The 2sσ level of PH¹⁵⁺ at R = 0.2 bohr

An electron in ℝ³ has H = −½Δ − 15/r_A − 1/r_B in atomic units, with A and B fixed 0.2 apart. In ξ = (r_A+r_B)/0.2 and η = (r_B−r_A)/0.2, 2sσ has axial angular momentum m = 0, one node in ξ and no node in η. We enclose the 2sσ eigenvalue E.

Bounds are rounded outwards (lower ones down, upper ones up). Gaps and percentages come from the printed numbers, unless stated otherwise.

At R = 0 the level is the 2s state of charge 16, at −32. At large R, 2sσ becomes A's n = 2 parabolic state with n₁ = 1, n₂ = 0, at −225/8.

With E = −50p², 2r_Ar_B(H−E) splits into
X = −∂(ξ²−1)∂ + p²(ξ²−1) − 3.2ξ on ξ > 1 and Y = −∂(1−η²)∂ + p²(1−η²) − 2.8η on |η| < 1.
Let α be X's second eigenvalue, and β Y's lowest. Both grow with p, and they cancel at the p of 2sσ. So any p and λ with α ≥ λ ≥ −β prove E ≥ −50p², and the reverse inequalities prove the reverse.

For a lower bound take p = 0.785 and λ = 0.7, and put ν = 3.2/2p = 320/157 and x = 1.57(ξ−1). Expand in Laguerre functions, f = e^(−x/2) Σ cₖLₖ(x). X is the diagonal 3.14(k+1/2) − ν(ν−1) − 3.2, plus D†D with D = x d/dx + x/2 − 163/157. D†D is a sum of squares that link neighbouring k. Dropping the squares that reach k ≥ 3 can only lower X − 0.7. It leaves a diagonal tail ≥ 4.97 and this form, exact in the proof and rounded here:
−4.446c₀² − 1.306c₁² + 1.834c₂² + (1.038c₀ + c₁)² + (0.03822c₁ + 2c₂)².
Gaussian elimination, here and below on the exact form, gives the pivots −3.37 (c₀), 0.0154 (c₁), 5.45 (c₂). Each negative one counts an eigenvalue under λ, and with one negative pivot, α ≥ 0.7.

On series Σ (2l+1)uₗPₗ(η) of Legendre polynomials, Y + 0.7 has the form Σ [(2l+1)(l²+l−2.1)uₗ² + 2.8(l+1)(uₗ−uₗ₊₁)² + 0.616225(l+1)(l+2)(uₗ−uₗ₊₂)²/(2l+3)]. Dropping the squares that reach l ≥ 4 leaves a tail ≥ 17.9 and this symmetric 4×4 band matrix:
l | diagonal | to l+1 | to l+2 | pivot
0 | 1.111 | −2.8 | −0.4108 | 1.11
1 | 8.839 | −5.6 | −0.7395 | 1.78
2 | 33.91 | −8.4 | – | 9.04
3 | 78.44 | – | – | 64.4
With no negative pivot, β ≥ −0.7 and E ≥ −50(0.785)² ≥ −30.82.

For an upper bound keep every square, but set the coefficients with k ≥ 3 or l ≥ 4 to zero, which can only raise α and β. At p = 0.778, λ = 0.65 and ν = 800/389, X − 0.65 gives
−4.467c₀² − 1.355c₁² + 1.757c₂² + (1.057c₀ + c₁)² + (0.05656c₁ + 2c₂)² + (−0.9434c₂)²,
with pivots −3.35 (c₀), −0.0185 (c₁), 7.34 (c₂), so α < 0.65. Y + 0.65 gives Σ [(2l+1)(l²+l−2.15)uₗ² + 2.8(l+1)(uₗ−uₗ₊₁)² + 0.605284(l+1)(l+2)(uₗ−uₗ₊₂)²/(2l+3)], which is about −0.85 at (u₀, u₁, u₂, u₃) = (13, 5, 1, 0). So β < −0.65 and E < −30.26.

Keeping N Laguerre and L Legendre terms, and tuning p, gives these bounds on E. The spreads are the distances between the two bounds on α, and on β, at the true p.
N | L | α spread | β spread | lower | upper | gap/(−E) | time
0 | 0 | – | – | −61.3 | none | – | 7 ms
3 | 2 | 0.0002 | 1 | −37.0 | −29.6 | 24% | 10 ms
3 | 4 | 0.0002 | 0.005 | −30.482 | −30.448 | 0.11% | 5 ms
3 | 6 | 0.0002 | 1×10⁻⁶ | −30.4506 | −30.4492 | 0.0046% | 6 ms
4 | 6 | 3×10⁻⁵ | 1×10⁻⁶ | −30.45004 | −30.44983 | 0.00069% | 6 ms
5 | 6 | 5×10⁻⁶ | 1×10⁻⁶ | −30.449962 | −30.449919 | 0.00014% | 6 ms
6 | 8 | 1×10⁻⁶ | 5×10⁻¹¹ | −30.4499400 | −30.4499326 | 2.4×10⁻⁵% | 6 ms
8 | 8 | 8×10⁻⁸ | 5×10⁻¹¹ | −30.44993653 | −30.44993604 | 1.6×10⁻⁶% | 8 ms
The first row, with no squares, solves 6p + 1.6/p − 2.56/p² = 6. With long cuts but one whole group of squares omitted, the bound is −42.8 without 2.8(1−η) (41% too low), −38.6 without D†D (27% too low) and −32.7 without p²(1−η²) (7.4% too low).

Uncertified, the eigenfunctions of X and Y for 2sσ have ⟨ξ⟩ = 2.480, ⟨ξ²⟩ = 8.503, ⟨η⟩ = 0.593 and ⟨η²⟩ = 0.488. So ⟨1/r_A⟩ = 10(2.480 + 0.593)/(8.503 − 0.488) = 3.83, ⟨1/r_B⟩ = 10(2.480 − 0.593)/(8.503 − 0.488) = 2.35. Their unrounded values give ⟨−½Δ⟩ = 29.4 and, by the virial theorem, dE/dR = 5.2.

Changing the number of ξ nodes from 1, cuts that reach a gap of 0.01% before rounding give:
level | ξ, η nodes | p | N | L | E
1sσ | 0, 0 | 1.5 | 2 | 6 | [−117.49, −117.47]
2sσ | 1, 0 | 0.78 | 3 | 5 | [−30.452, −30.449]
3sσ | 2, 0 | 0.52 | 5 | 5 | [−13.745, −13.744]
4sσ | 3, 0 | 0.39 | 10 | 5 | [−7.7953, −7.7951]
5sσ | 4, 0 | 0.32 | 19 | 4 | [−5.0146, −5.0142]
Written as −256/(2(n−δ)²), their midpoints have the quantum defects δ ≈ −0.044, −0.050, −0.052, −0.052 and −0.052.